Choosing moments to bound the energy of an acyclic C₁₂H₁₄ anion in the Hubbard model

The neutral parent is C₁₂H₁₄, with the SMILES [CH2]C=C(C=C)C([CH2])=CC=CC=C. Its 12 carbons, numbered in that order, have one π orbital each, and the 11 bonds are 1–2–3–4–5, 6–7, 8–9–10–11–12, 3–6 and 6–8. The Hamiltonian is H = −t Σ hᵢⱼ + U Σ nᵢ↑nᵢ↓, where hᵢⱼ = Σσ (c†ᵢσ cⱼσ + h.c.) hops along a bond. Here t = 1 and U = 1.5, so energies are in units of t.

E₀ is the lowest energy of this finite lattice model with 13 π electrons. Which of 11 families of constraints raise a lower bound on it most?

Bounds are rounded outwards (lower ones down, upper ones up), and in the table of candidates, shares between 1.5% and 2% are rounded down. Unless stated otherwise, gaps and percentages come from the printed numbers.

The Hückel levels are ±2.157, ±1.732, ±1.314, ±1, ±0.789 and 0 (twice), so 13 free electrons leave an open shell, with three in the two orbitals at 0, at a total of −13.98. With the interaction, the best determinant found gives E₀ ≤ −8.8117, and a Lanczos vector of spin 1/2 over 731,808 determinants gives E₀ ≤ −9.2902. Their difference, 0.4785, serves as the correlation energy.

A ground state chosen with total Sᶻ = ½ makes the matrix ⟨A†B⟩ positive semidefinite for A, B in any list of operators, and has ⟨A†(Σnᵢ − 13)⟩ = ⟨A†(Sᶻ − ½)⟩ = 0, so the least ⟨H⟩ under these conditions is a lower bound. The first list has 1, cᵢσ, nᵢ, nᵢ↑nᵢ↓, cᵢ↑cᵢ↓, the spins Sᵢ and their adjoints. Averaging over the symmetry (1↔5, 2↔4) leaves 648 unknown moments, and the bound is −12.4834. No state has the optimal moments found. They make atom 11 empty, single and double with probabilities p₀ = 0.000, p₁ = 1.000 and p₂ = 0.000, for which Cauchy–Schwarz limits √(⟨h₁₀,₁₁⟩² + ⟨h₁₁,₁₂⟩²) to √(8p₁)(√p₀ + √p₂) = 0.00, yet they have √(1.102² + 1.621²) = 1.96.

At atom 3 the equations of motion are
  [c₃↑, H] = −c₂↑ − c₄↑ − c₆↑ + 1.5n₃↓c₃↑,
  [n₃↓c₃↑, H] = 1.5n₃↓c₃↑ − (n₃↓c₂↑ − S⁻₃c₂↓ + c†₂↓c₃↑c₃↓) − (n₃↓c₄↑ − S⁻₃c₄↓ + c†₄↓c₃↑c₃↓) − (n₃↓c₆↑ − S⁻₃c₆↓ + c†₆↓c₃↑c₃↓).
They suggest some of these 11 candidates, each taken together with adjoints, spin-rotated images and i ↔ j:
- Hubbard operators: nᵢ↓cᵢ↑ on the 12 atoms
- spin-flip hops: c†ᵢ↑cⱼ↓ on the 11 bonds
- triplet pairs: cᵢ↑cⱼ↑ on the 11 bonds
- spin-dressed electrons: Sᶻᵢcⱼ↑ + S⁻ᵢcⱼ↓ on the 11 bonds
- charge-dressed electrons: nᵢcⱼ↑ on the 11 bonds
- pair-dressed holes: c†ⱼ↓cᵢ↑cᵢ↓ on the 11 bonds
- spin-3/2 operators: S⁺ᵢcⱼ↓ on the 11 bonds
- spin twists: Sᵢ×Sⱼ on the 11 bonds
- distant charge dressings: nᵢcₖ↑ on the 12 pairs i, k two bonds apart
- distant pair dressings: c†ₖ↓cᵢ↑cᵢ↓ on the 12 pairs i, k two bonds apart
- three-site density matrices: ρ ⪰ 0 on the 12 connected triples

Each round tries every candidate left. The table gives the share of the remaining gap that it closes, and the best is kept. A row ends when its family is kept, and too large means over 3500 moments. Nothing tried in round 4 reaches 2%, so we stop there. Figures for sets whose bounds aren't printed use unrounded values.

candidate | round 1 | round 2 | round 3 | round 4
Hubbard operators | 85%
spin-flip hops | 9% | 0% | 0.5% | too large
triplet pairs | 0% | 0% | 0% | 0.1%
spin-dressed electrons | 0% | 51%
charge-dressed electrons | 49% | 24% | 19% | too large
pair-dressed holes | 54% | 13% | 12% | too large
spin-3/2 operators | 0% | 1.6% | 18% | too large
spin twists | 0% | 0% | <0.1% | 0%
distant charge dressings | 0% | 12% | 5% | too large
distant pair dressings | 0.2% | 9% | 11% | too large
three-site density matrices | 75% | 40% | 32%

round | added | moments | largest block | seconds for the kept set | E₀ ≥ | gap/correlation energy
1 | Hubbard operators | 932 | 29 | 0.4 | −9.7632 | 99%
2 | spin-dressed electrons | 1858 | 38 | 2.2 | −9.5222 | 48%
3 | three-site density matrices | 3199 | 38 | 12 | −9.4491 | 33%

The spin-dressed electrons work together with the Hubbard operators: they raise the bound by under 0.001 in round 1, but by 0.2410 in round 2. Once the Hubbard operators are in, the gain from three-site density matrices falls from 2.404 to 0.191. Leaving one family out of the final set multiplies its gap by 2.1 (Hubbard operators), 1.78 (spin-dressed electrons) and 1.46 (three-site density matrices).

Here are some uncertified moments of the optima found, beside the symmetry-averaged trial state's. Spin correlations are left out where the energy needn't fix them yet.

moment | round 1 | round 2 | round 3 | trial state
⟨n₁⟩ | 1.089 | 1.097 | 1.106 | 1.122
⟨n₂⟩ | 1.061 | 1.049 | 1.048 | 1.040
⟨n₃⟩ | 1.106 | 1.122 | 1.133 | 1.157
⟨n₆⟩ | 1.062 | 1.053 | 1.055 | 1.031
⟨n₇⟩ | 1.095 | 1.091 | 1.091 | 1.032
⟨n₁↑n₁↓⟩ | 0.174 | 0.202 | 0.216 | 0.240
⟨n₂↑n₂↓⟩ | 0.216 | 0.212 | 0.216 | 0.215
⟨n₃↑n₃↓⟩ | 0.213 | 0.252 | 0.265 | 0.297
⟨n₆↑n₆↓⟩ | 0.228 | 0.226 | 0.229 | 0.225
⟨n₇↑n₇↓⟩ | 0.157 | 0.176 | 0.176 | 0.148
⟨h₁₂⟩ | 1.541 | 1.549 | 1.552 | 1.591
⟨h₂₃⟩ | 1.006 | 1.012 | 1.011 | 0.977
⟨h₃₆⟩ | 0.860 | 0.886 | 0.907 | 0.927
⟨h₆₇⟩ | 1.333 | 1.297 | 1.268 | 1.243
⟨h₆₈⟩ | 0.974 | 0.988 | 1.005 | 1.006
⟨S₁·S₂⟩ | – | −0.347 | −0.342 | −0.351
⟨S₂·S₃⟩ | – | −0.148 | −0.134 | −0.118
⟨S₃·S₆⟩ | – | −0.115 | −0.103 | −0.106
⟨S₆·S₇⟩ | – | −0.252 | −0.234 | −0.223

The mean occupations per one-electron orbital, each rounded on its own, are:

level | round 1 | round 2 | round 3 | trial state
−2.157 | 1.998 | 1.983 | 1.984 | 1.980
−1.732 | 1.991 | 1.977 | 1.976 | 1.973
−1.314 | 1.975 | 1.968 | 1.968 | 1.965
−1.000 | 1.957 | 1.952 | 1.956 | 1.952
−0.789 | 1.939 | 1.942 | 1.946 | 1.944
0.000 | 1.332 | 1.421 | 1.423 | 1.470
0.789 | 0.227 | 0.153 | 0.150 | 0.084
1.000 | 0.126 | 0.081 | 0.069 | 0.061
1.314 | 0.067 | 0.051 | 0.051 | 0.046
1.732 | 0.035 | 0.030 | 0.030 | 0.031
2.157 | 0.022 | 0.021 | 0.023 | 0.024

With the multipliers checked in interval arithmetic, the families kept give −9.4491 ≤ E₀ ≤ −9.2902. For other values of U, here is the bracket with the first list and Hubbard operators. Adding the spin-flip hops, triplet pairs or spin twists closes under 0.5% of it in each case.

U | 1 | 2 | 4 | 8 | 16
E₀ ≤ | −10.737 | −7.952 | −3.527 | 2.745 | 12.224
E₀ ≥ | −11.009 | −8.619 | −4.769 | 1.071 | 10.411